Weighted clusters for the spin-1/2 XXZ model on the J₁–J₂–J₃ simple cubic lattice, J = (−1, −0.3, −0.2), Δ = −4

Spins 1/2 sit on the infinite J₁–J₂–J₃ simple cubic lattice. Its 3D cell has one site (A), and A(1,0,0) is A shifted by (1,0,0) cells. Each cell's 13 bonds form three symmetry classes:
class 1, J₁ = −1: A–A(1,0,0), A–A(0,1,0), A–A(0,0,1) (first neighbours, making a connected net)
class 2, J₂ = −0.3: A–A(1,1,0), A–A(1,−1,0), A–A(1,0,1), A–A(1,0,−1), A–A(0,1,1), A–A(0,1,−1) (second neighbours, making separate nets)
class 3, J₃ = −0.2: A–A(1,1,1), A–A(1,1,−1), A–A(1,−1,1), A–A(1,−1,−1) (third neighbours, making separate nets)
H = Σ J (SˣᵢSˣⱼ + SʸᵢSʸⱼ + Δ SᶻᵢSᶻⱼ) counts each bond once, with Δ = −4 and ħ = 1. Bound the ground-state energy per site, e.

Bounds are rounded outwards (lower ones down, upper ones up). Gaps and percentages come from the printed numbers.

Let t₁, t₂, t₃ be the means of ⟨SˣSˣ + SʸSʸ⟩ over each class and z₁, z₂, z₃ those of ⟨SᶻSᶻ⟩ over each class. Then e = −3t₁ − 1.8 t₂ − 0.8 t₃ + 12z₁ + 7.2 z₂ + 3.2 z₃. One bond splits by its total Sᶻ, with levels −1.5, −0.5, 1 in class 1; −0.45, −0.15, 0.3 in class 2; −0.3, −0.1, 0.2 in class 3. Term by term, e ≥ −3 × 1.5 − 6 × 0.45 − 4 × 0.3 = −8.4000.

Any state bounds e from above. These repeat a unit along the given cell vectors, perhaps with commuting or disjoint gates on top, so that interval arithmetic can evaluate them on the infinite lattice.
optimized unit | repeated by | e ≤
two unentangled spins | (1,1,0) (1,0,1) (0,1,1) | −2 + 10⁻⁶
two spins with 26 commuting gates exp(−iθSᶻSᶻ), one a bond, in local axes | (1,1,0) (1,0,1) (0,1,1) | −2.0719
one 16-site cluster | (2,−2,0) (1,1,2) (1,1,−2) | −2.0398
one 16-site cluster joined by four 4-site gates | (2,−2,0) (1,1,2) (1,1,−2) | −2.0580

For Anderson's cluster bound, spread one cell's total couplings, −3 for t₁, −1.8 for t₂, −0.8 for t₃, 12 for z₁, 7.2 for z₂ and 3.2 for z₃, over the matching terms in a cluster, to make an operator W. Averaged over its symmetry copies, ⟨W⟩ = e in the ground state, so e ≥ λ for its lowest eigenvalue λ. The weights can be tuned, and other terms added with weights that cancel over equivalent places, since neither changes that average. These are six of 50 clusters tried with tuned weights, each the best trade-off of bound and simplicity in its size range, except III, picked as a weaker contrast:
I, a 5-site simplex: A, A(1,0,0), A(0,−1,0), A(0,0,−1), A(1,0,−1)
II, a 5-site simplex with two of its 52 neighbours: A, A(1,0,0), A(0,−1,0), A(0,0,−1), A(1,0,−1), A(1,−1,−1), A(0,1,0)
III, an 8-site simplex: A, A(1,0,0), A(0,−1,0), A(0,0,−1), A(1,−1,0), A(1,0,−1), A(0,−1,−1), A(1,−1,−1)
IV, a 5-site simplex with four of its 52 neighbours: A, A(1,0,0), A(0,−1,0), A(0,0,−1), A(1,0,−1), A(1,−1,0), A(0,−1,−1), A(1,1,0), A(0,1,−1)
V, a triangle with eight of its 42 neighbours: A, A(1,0,0), A(0,0,−1), A(1,0,−1), A(−1,0,1), A(0,1,0), A(0,−1,0), A(−1,0,0), A(0,0,1), A(1,1,−1), A(1,−1,−1)
VI, a triangle with eleven of its 42 neighbours: A, A(1,0,0), A(0,0,−1), A(1,0,−1), A(0,1,0), A(0,−1,0), A(1,1,−1), A(1,−1,−1), A(1,0,1), A(−1,0,−1), A(1,1,0), A(1,−1,0), A(0,1,−1), A(0,−1,−1)

The table has certified lower bounds on e, with the number of free weights in brackets. The gap is from a row's best bound to the best trial state's energy, relative to that energy's magnitude, 2.0719.
cluster | sites | bonds by class | equal weights | tuned weights | added pair terms | added four-site terms | gap | seconds
I | 5 | 5+4+1 | −2.9304 | −2.9083 (8) | none free | −2.9083 (15) | 40% | <0.1
II | 7 | 7+9+3 | −2.7343 | −2.5374 (22) | none free | −2.5374 (127) | 22% | 0.7
III | 8 | 12+12+4 | −2.5639 | none free | none free | none free | 24% | 0.4
IV | 9 | 11+14+5 | −2.5407 | −2.3100 (30) | none free | not run | 11% | 1
V | 11 | 12+20+6 | −2.5254 | −2.1631 (30) | −2.1607 (38) | not run | 4.3% | 4
VI | 14 | 22+28+12 | −2.3142 | −2.1733 (38) | −2.1498 (54) | not run | 3.8% | 61
On VI, tuned weights close 58% of the gap from −2.3142 and added pair terms 9.7%. The 7 sites of II beat the 8 of III by 0.0265.

Number the sites of III from 1 to 8. Equal weights put −0.25 for t₁ on 1–2, 1–3, 1–4, 2–5, 2–6, 3–5, 3–7, 4–6, 4–7, 5–8, 6–8, 7–8; −0.15 for t₂ on 1–5, 1–6, 1–7, 2–3, 2–4, 2–8, 3–4, 3–8, 4–8, 5–6, 5–7, 6–7; −0.2 for t₃ on 1–8, 2–7, 3–6, 4–5; 1 for z₁ on 1–2, 1–3, 1–4, 2–5, 2–6, 3–5, 3–7, 4–6, 4–7, 5–8, 6–8, 7–8; 0.6 for z₂ on 1–5, 1–6, 1–7, 2–3, 2–4, 2–8, 3–4, 3–8, 4–8, 5–6, 5–7, 6–7; 0.8 for z₃ on 1–8, 2–7, 3–6, 4–5. For total Sᶻ = 0, 1, 2, 3, 4, W's lowest levels are −2.5638, −1.9911, −0.4328, 2.1000, 5.6000. Interval Cholesky factorization proves W ≥ −2.5639, so e ≥ −2.5639.

The best lower bound is the table's entry for VI with added pair terms, whose certificate isn't printed. So −2.1498 ≤ e ≤ −2.0719, which is 0.0719 to 0.1498 below the unentangled state's −2.
uncertified mean | optimum of cluster VI | best trial state | difference × coefficient in e
t₁ | 0.1189 | 0.0439 | 0.2250
t₂ | 0.0646 | 0.0053 | 0.1067
t₃ | 0.0940 | 0.0085 | 0.0684
z₁ | −0.1912 | −0.2395 | −0.5796
z₂ | 0.1784 | 0.2376 | 0.4262
z₃ | −0.1849 | −0.2377 | −0.1690
The last column adds up to 0.0777, which differs from cluster VI's gap of 0.0779 owing to rounding.

Retuning cluster V, without added terms, at other values of Δ gives these bounds, beside some of its uncertified means:
Δ | e ≥ | z₁ | z₂ | z₃
−7 | −3.5545 | −0.24 | 0.24 | −0.24
−6 | −3.0676 | −0.24 | 0.24 | −0.24
−5 | −2.5909 | −0.23 | 0.23 | −0.23
−3 | −1.9752 | −0.03 | −0.03 | −0.02
−2 | −1.8190 | −0.03 | −0.03 | −0.02
0 | −1.5315 | −0.02 | −0.02 | −0.02
Used as a trial state at another Δ, the original ground state has energy e + (−3z₁ − 1.8 z₂ − 0.8 z₃)(Δ + 4), which can't be below that row's bound. Since e ≤ −2.0719, Δ = 0 gives 3z₁ + 1.8 z₂ + 0.8 z₃ ≤ (−1.5315 + 2.0719)/(−4) ≤ −0.135 and Δ = −7 gives 3z₁ + 1.8 z₂ + 0.8 z₃ ≥ (−3.5545 + 2.0719)/3 ≥ −0.495.